Cutting planes from counting electrons and coupling spins: 6 electrons in 8 orbitals of acetylene beside beryllium dihydride, 4.40 Å apart

Acetylene beside beryllium dihydride, stacked in parallel 4.40 Å apart (atoms 1 to 4 are the first one's). It lies in the yz plane. Bond lengths in Å: C1–C2 1.19; Be–H6, Be–H7 1.28. We keep 6 electrons in 8 atom-centred combinations of RHF/def2-SVP orbitals, and freeze the other 14. They are 1 = sp(Be→H6), 2 = s(H6), 3 = sp(Be→H7), 4 = s(H7), 5 = pz(C1), 6 = pz(C2), 7 = px(Be), 8 = pz(Be).

H = Σ h_pq E_pq + ½ Σ (pq|rs)(E_pq E_rs − δ_qr E_ps), where E_pq = a_p†a_q + b_p†b_q, and a and b annihilate up and down electrons. Our bounds are for this finite model, defined by these rounded integrals, with h_pq = h_qp, (pq|rs) = (qp|rs) = (rs|pq) and all others zero. Repulsion integrals under 2 were replaced by their mean field. All energies are in millihartree.
h11 = −1335, h22 = −1477, h33 = −1335, h44 = −1477, h55 = −1182, h66 = −1182, h77 = −1371, h88 = −1389, h12 = −358, h13 = −79, h14 = 99, h16 = −6, h18 = 31, h23 = 99, h24 = −118, h25 = −1, h26 = 4, h28 = 1, h34 = −358, h35 = −6, h38 = 31, h45 = 4, h46 = −1, h48 = 1, h56 = −184, h58 = 4, h68 = 4
(11|11) = 435, (11|22) = 415, (11|33) = 328, (11|44) = 258, (11|55) = 118, (11|66) = 123, (11|77) = 357, (11|88) = 357, (22|22) = 881, (22|33) = 258, (22|44) = 208, (22|55) = 111, (22|66) = 121, (22|77) = 299, (22|88) = 299, (33|33) = 435, (33|44) = 415, (33|55) = 123, (33|66) = 118, (33|77) = 357, (33|88) = 357, (44|44) = 881, (44|55) = 121, (44|66) = 111, (44|77) = 299, (44|88) = 299, (55|55) = 626, (55|66) = 356, (55|77) = 118, (55|88) = 127, (66|66) = 626, (66|77) = 118, (66|88) = 127, (77|77) = 365, (77|88) = 327, (88|88) = 366
(12|12) = 11, (13|13) = 9, (14|14) = 8, (17|17) = 55, (18|18) = 55, (23|23) = 8, (24|24) = 2, (27|27) = 3, (28|28) = 3, (34|34) = 11, (37|37) = 55, (38|38) = 55, (47|47) = 3, (48|48) = 3, (56|56) = 7, (78|78) = 19
(11|12) = 14, (11|13) = −8, (11|14) = 23, (11|16) = −2, (11|23) = −12, (11|34) = −4, (11|58) = 2, (11|68) = 2, (22|12) = −13, (22|13) = −19, (22|14) = 34, (22|23) = −44, (22|24) = −19, (22|34) = −6, (22|58) = 2, (33|12) = −4, (33|13) = −8, (33|14) = −12, (33|23) = 23, (33|34) = 14, (33|35) = −2, (33|58) = 2, (33|68) = 2, (44|12) = −6, (44|13) = −19, (44|14) = −44, (44|23) = 34, (44|24) = −19, (44|34) = −13, (44|68) = 2, (55|18) = −15, (55|35) = −2, (55|38) = −17, (55|45) = 2, (55|56) = −10, (55|58) = 3, (66|16) = −2, (66|18) = −17, (66|26) = 2, (66|38) = −15, (66|56) = −10, (66|68) = 3, (77|12) = 3, (77|13) = 2, (77|14) = 4, (77|23) = 4, (77|34) = 3, (77|58) = 2, (77|68) = 2, (88|12) = 3, (88|13) = 2, (88|14) = 5, (88|23) = 5, (88|34) = 3, (88|58) = 2, (88|68) = 2
(12|13) = −2, (12|14) = 3, (12|23) = −3, (12|24) = 3, (13|34) = −2, (14|23) = −6, (14|34) = −3, (17|27) = 3, (17|37) = 31, (17|47) = 2, (18|28) = 3, (18|38) = 31, (18|48) = 2, (23|34) = 3, (24|34) = 3, (27|37) = 2, (28|38) = 2, (37|47) = 3, (38|48) = 3

How far can a lower bound on the energy E of the lowest singlet be raised by linear inequalities that can be derived by hand, with no new matrix conditions? The variational 2-RDM (two-electron reduced density matrix) lower bound, or bootstrap, is a semidefinite program. Its unknowns are the one- and two-body moments (expectation values), and it minimizes ⟨H⟩ under conditions that the true state meets. The moments that it finds, the minimizer, need not be those of any state. They can be taken real, and averaged over spin rotations and the changes of orbitals' signs that leave H unchanged. We start with the sum rules ⟨N⟩ = 6, ⟨E_pq N⟩ = 6⟨E_pq⟩ and ⟨S²⟩ = 0, and with ⟨O†O⟩ ≥ 0 for every O that removes two electrons (the P condition), adds two (Q) or moves one (G). At each step we try several further conditions, and keep the cheapest that gains at least three quarters as much as the best.

For orbital 1, say, α1 = a1†a1, β1 = b1†b1, n1 = E11, q1 = n1 − 1, S1 is its spin, and s1 and d1 project on single and double occupation. A configuration lists the number of electrons in each orbital. The upper bound comes from a trial state, here the lowest singlet eigenvector, at −6324.592. Its main configurations, with their weights rounded down, are 11111100 22.1%, 02111100 9.6%, 11021100 9.6%, 11201100 6.3%, 20111100 6.3%, 11112000 5.6%. Numbers are computed in floating point unless they are called proved. Proved bounds are rounded outwards. Unproved energies and gains can be off by 1 in their last digit, as we round them so that they add up. Working uses the printed numbers, an expectation value given without working uses the unrounded moments, and a 0 may be a small number rounded.

Step 1. P, Q and G give −6325.748, which leaves a gap of 1.156. We show a few of the moments, rounded, in units of 10⁻⁵. We mostly pick ones that differ a lot from the trial state's, or that a test below depends on.
moment | meaning | trial state | minimizer
d7 | px(Be) doubly occupied | 281 | 345
q5 | excess electrons in pz(C1) | −146 | −217
q6 | excess electrons in pz(C2) | −146 | −217
S1·S4 | spin correlation of sp(Be→H6) and s(H7) | 438 | 698
S2·S3 | spin correlation of s(H6) and sp(Be→H7) | 438 | 698
S4·S7 | spin correlation of s(H7) and px(Be) | 0 | −21
E31 | an electron from sp(Be→H6) to sp(Be→H7) | −6148 | −5720
Against the trial state, the minimizer changes the terms of H that move no electrons by −1.29. Among the others, it saves most on moving an electron from sp(Be→H6) to sp(Be→H7) (−1.25).

To find the numbered tests, we scan thousands of simple inequalities at the minimizer, and pick a few that it breaks, favouring short ones with a large estimated gain.

(1) X = −q5 − q6, or 2 less the electrons in pz(C1) and pz(C2), takes integer values, so X² ≥ X.
⟨X⟩ = ⟨−q5 − q6⟩ = −(−217) − (−217) = 434
⟨X²⟩ = ⟨2 − s5 − s6 + 2 q5q6⟩ = 200000 − 66335 − 66335 + 2(−33496) = 338
⟨½X(X − 1)⟩ = ½(338) − ½(434) = −48, which is impossible. The trial state gives 0.7.

(2) W = 3 S4·S7 + 2 S2·S7 vanishes unless px(Be) has an unpaired electron. If only orbital 4 has one too, W ≥ −9/4, and if only 2 has, W ≥ −3/2. If both have, W is 5/4 in the quartet and −5/4 ± ½√7 in the doublets. So, rounding down, W ≥ −(21/8) s7.
⟨(21/8) s7 + 3 S4·S7 + 2 S2·S7⟩ = (21/8)(10) + 3(−21) + 2(−21) ≈ −79, which is impossible. The trial state gives 0.

A triangle inequality says that the probabilities of an occupation pattern on three spin orbitals and of its opposite have a nonnegative sum.
A condition's cost is its number of Lagrange multipliers: one for an equation or inequality, and r(r + 1)/2 for each spin block with r rows, which makes 6304 for P, Q and G. Its gain is the rise in the bound when we add it and solve again.
condition | cost | gain
(1) alone | 1 | 0.051
(2) alone | 1 | 0.019
(1) for every choice of orbitals | 28 | 0.051
(2) for every choice of orbitals | 336 | 0.025
all triangle inequalities | 1120 | 0.041
We keep (1) alone, and the gap falls to 1.105.

Step 2.
moment | meaning | trial state | minimizer
d7 | px(Be) doubly occupied | 281 | 346
q5n7 | excess electrons in pz(C1) times electrons in px(Be) | −1 | 80
S1·S4 | spin correlation of sp(Be→H6) and s(H7) | 438 | 680
S2·S3 | spin correlation of s(H6) and sp(Be→H7) | 438 | 680
E31 | an electron from sp(Be→H6) to sp(Be→H7) | −6148 | −5741

(3) X = α5 + α6 − β7 − β8 takes integer values, so X(X − 1) ≥ 0.
⟨½X(X − 1)⟩ = ⟨β7 + β8 + α5α6 − α5β7 − α5β8 − α6β7 − α6β8 + β7β8⟩ = 350 + 499 + 3 − 195 − 262 − 195 − 262 + 5 = −57, which is impossible. The trial state gives 1.8.

(4) The spin of sp(Be→H7) can couple to px(Be) only while that holds one electron, and S3·S7 is −¾ in a singlet and ¼ in a triplet. So S3·S7 ≤ ¼ s7.
⟨¼ s7 − S3·S7⟩ = ¼(9) − 10 = −7.75, which is impossible. The trial state gives 0.

(5) The spin of px(Be) can't pair fully with s(H6) and s(H7) at once. They have spin j ≤ 1, and its product with a spin ½ is at least −(j + 1)/2. So S7·(S2 + S4) ≥ −s7.
⟨s7 + S2·S7 + S4·S7⟩ = 9 + (−16) + (−16) = −23, which is impossible. The trial state gives 0.

condition | cost | gain
(3) alone | 1 | 0.039
(4) alone | 1 | 0.004
(5) alone | 1 | 0.029
(3), (4) and (5) | 3 | 0.063
(4) for every choice of orbitals | 56 | 0.013
(5) for every choice of orbitals | 168 | 0.029
(2) for every choice of orbitals | 336 | 0.027
all triangle inequalities | 1120 | 0.062
The last addition has raised the gain of all triangle inequalities from 0.041 to 0.062. We keep (3), (4) and (5), and the gap falls to 1.042.

Step 3.
moment | meaning | trial state | minimizer
q5n7 | excess electrons in pz(C1) times electrons in px(Be) | −1 | 42
S1·S4 | spin correlation of sp(Be→H6) and s(H7) | 438 | 698
S2·S3 | spin correlation of s(H6) and sp(Be→H7) | 438 | 698
E31 | an electron from sp(Be→H6) to sp(Be→H7) | −6148 | −5708
E87² | a pair from px(Be) to pz(Be) | 562 | 670

(6) X = α5 + β5 + α6 + β6 − α7 − 1 takes integer values, so X(X − 1) ≥ 0.
⟨½X(X − 1)⟩ = ⟨1 − α5 − β5 − α6 − β6 + 2 α7 + α5β5 + α5α6 + β5α6 + α5β6 + β5β6 − α5α7 − β5α7 + α6β6 − α6α7 − β6α7⟩ = 100000 − 49913 − 49913 − 49913 − 49913 + 2(341) + 16748 + 5 + 33073 + 33073 + 5 − 180 − 182 + 16748 − 180 − 182 = −42, which is impossible. The trial state gives 1.7.

(7) An orbital that is empty or doubly occupied acts as a spin ½ (Anderson's pseudospin), which adding a pair flips. W = ¼[(n7 − 1)(n8 − 1) + (E78² + E87²)] is a product of the pseudospins of px(Be) and pz(Be). It is ¼ or −¾ if neither is singly occupied, and otherwise 0. So W ≤ ¼(1 − s8).
⟨¼(1 − s8) − W⟩ = ⟨¼ n7 + ½ d8 − ¼ n7n8 − ½ E87²⟩ = ¼(681) + ½(348) − ¼(59) − ½(670) = −5.5, which is impossible. The trial state gives 0.1.

condition | cost | gain
(6) alone | 1 | 0.007
(7) alone | 1 | 0.006
(6) and (7) | 2 | 0.013
(7) for every choice of orbitals | 56 | 0.006
(6) for every choice of orbitals | 168 | 0.007
(2) for every choice of orbitals | 336 | 0.000
all triangle inequalities | 1120 | 0.008
The last addition has cut the gain of (2) for every choice of orbitals from 0.027 to 0.000. We keep (6) and (7), and the gap falls to 1.029.

In one more step we solve with 4 conditions, but the one that we would keep narrows the gap by under 1%. We stop without it.

Erdahl's T1 condition is ⟨O†O + OO†⟩ ≥ 0 for any sum O of products of three annihilators. The three-body terms cancel. T2 is like T1, but for products of a creator followed by two annihilators. T2′ extends T2 by letting each of its two squares add its own single annihilators, on any of the same orbitals, to O.
These three additions cost 6, and close 11% of the gap. Leaving out each addition in turn would lose 0.047, 0.047 and 0.013. For comparison, P, Q and G would leave 0.306 with all of T1 at a cost of 15792, or 0.008 with all of T2′ at a cost of 164856. On top of all of T2′, our inequalities would add next to nothing.

For the conditions that we kept, the Lagrange multipliers write H as a constant plus terms with nonnegative expectation values (a sum-of-squares certificate, too long to print). Rounding them and the trial state, checking in exact arithmetic and rounding the result outwards proves −6325.622 ≤ E ≤ −6324.592.
Evaluating the certificate in the trial state shows where the remaining gap is, rounded so as to add up: 0.193 in P, 0.171 in Q, 0.661 in G, 0.002 in (1), 0.001 in (3), (4) and (5) and 0.001 in (6) and (7).